A Delsarte–Yudin test of the axes through the tensor product of simplices with 3 and 9 vertices as a ground state of 1/r⁶ on ℝP¹⁵

N = 27 undirected axes in ℝ¹⁶ act as classical particles. Two at an angle θ have the distance r = sin θ. The energy E sums 1/r⁶ over all 351 pairs, and E₀ is its minimum. The candidate is the axes through the tensor products of unit vectors to the vertices of regular simplices of 3 and 9 points.

Bounds are rounded outwards (lower ones down, upper ones up). Unlike other decimals, differences from a bound (also as percentages) use its printed value.

Inner products multiply. Changing a factor contributes −1/2 and −1/8 respectively, in 2 and 8 ways. For axes these inner products are squared.

With t = cos²θ, a pair has f(t) = 1/(1 − t)³. The zonal polynomials of ℝP¹⁵ are P₁ = (16t − 1)/15, P₂ = (120t² − 36t + 1)/85, P₃ = (704t³ − 440t² + 60t − 1)/323, P₄ = (18304t⁴ − 18304t³ + 5280t² − 440t + 5)/4845, P₅ = (53248t⁵ − 74880t⁴ + 34944t³ − 6240t² + 360t − 3)/7429, … Decimals are calculated from unrounded values, and then rounded.
t | partners n | f | P₁ | P₂ | P₃ | P₄ | P₅
1/256 | 16 | 1.01181 | −1/16 | 83/8192 | −0.0023910 | 0.00069365 | −0.00022707
1/64 | 8 | 262144/250047 | −1/20 | 239/43520 | −685/1323008 | −0.00013512 | 0.00016563
1/4 | 2 | 64/27 | 1/5 | −1/170 | −5/646 | 7/3230 | 5/14858
So E/N = ½ Σ n f = 14.6584. The candidate's structure factors S_k = 1 + Σ n P_k are S₁ = 0, S₂ = 10395/8704, S₃ = 0.94212, S₄ = 1.0144, S₅ = 0.99836, so it's a 1-design. Any configuration's S_k are sums of squares, and for h = Σ c_k P_k,
2E/N = 27c₀ − h(1) + Σ n (f − h) + Σ_(k≥1) c_k S_k.
A bound needs h ≤ f and c₁, c₂, … ≥ 0.

Interpolating f at its own 1/256, 1/256, 1/64, 1/64, 1/4, 1/4 gives Newton coefficients 1.01181, 3.04734, 6.2407, 10.6081, 24.079, 48.6393, and h = 1.29987 + 6.63257 P₁ + 17.3494 P₂ + 25.9986 P₃ + 20.757 P₄ + 6.786 P₅. It proves E₀/N ≥ −21.87, and misses the candidate by (c₂S₂ + c₃S₃ + c₄S₄ + c₅S₅)/2 ≈ 36.5.

With S₁ = 0 the 26 partners have the mean t = 11/416, so Jensen's inequality suggests a tangent nearby. At t = 1/30, f = 27000/24389 and f′ = 3.43569, so the tangent is h = 853875/707281 + 3.22096 P₁. The slack f − h = (900/707281)(t − 1/30)²(5281 − 7140t + 2700t²)/(1 − t)³ is nonnegative on [0, 1). Hence E₀/N ≥ (27c₀ − h(1))/2 = (27 × 853875/707281 − 108000/24389)/2, and
14.083 ≤ E₀/N ≤ 14.659.

These bounds differ by 0.576, which is 25% of the 2.31 saved over random positions. Of the slack, 8.2% comes from t = 1/256, 1.5% from t = 1/64 and 90.3% from t = 1/4. The candidate is not a ground state: numerical descent reaches a verified E/N ≤ 14.096, which is below the candidate's E/N by 0.562, or 98% of the gap. So 14.083 ≤ E₀/N ≤ 14.096.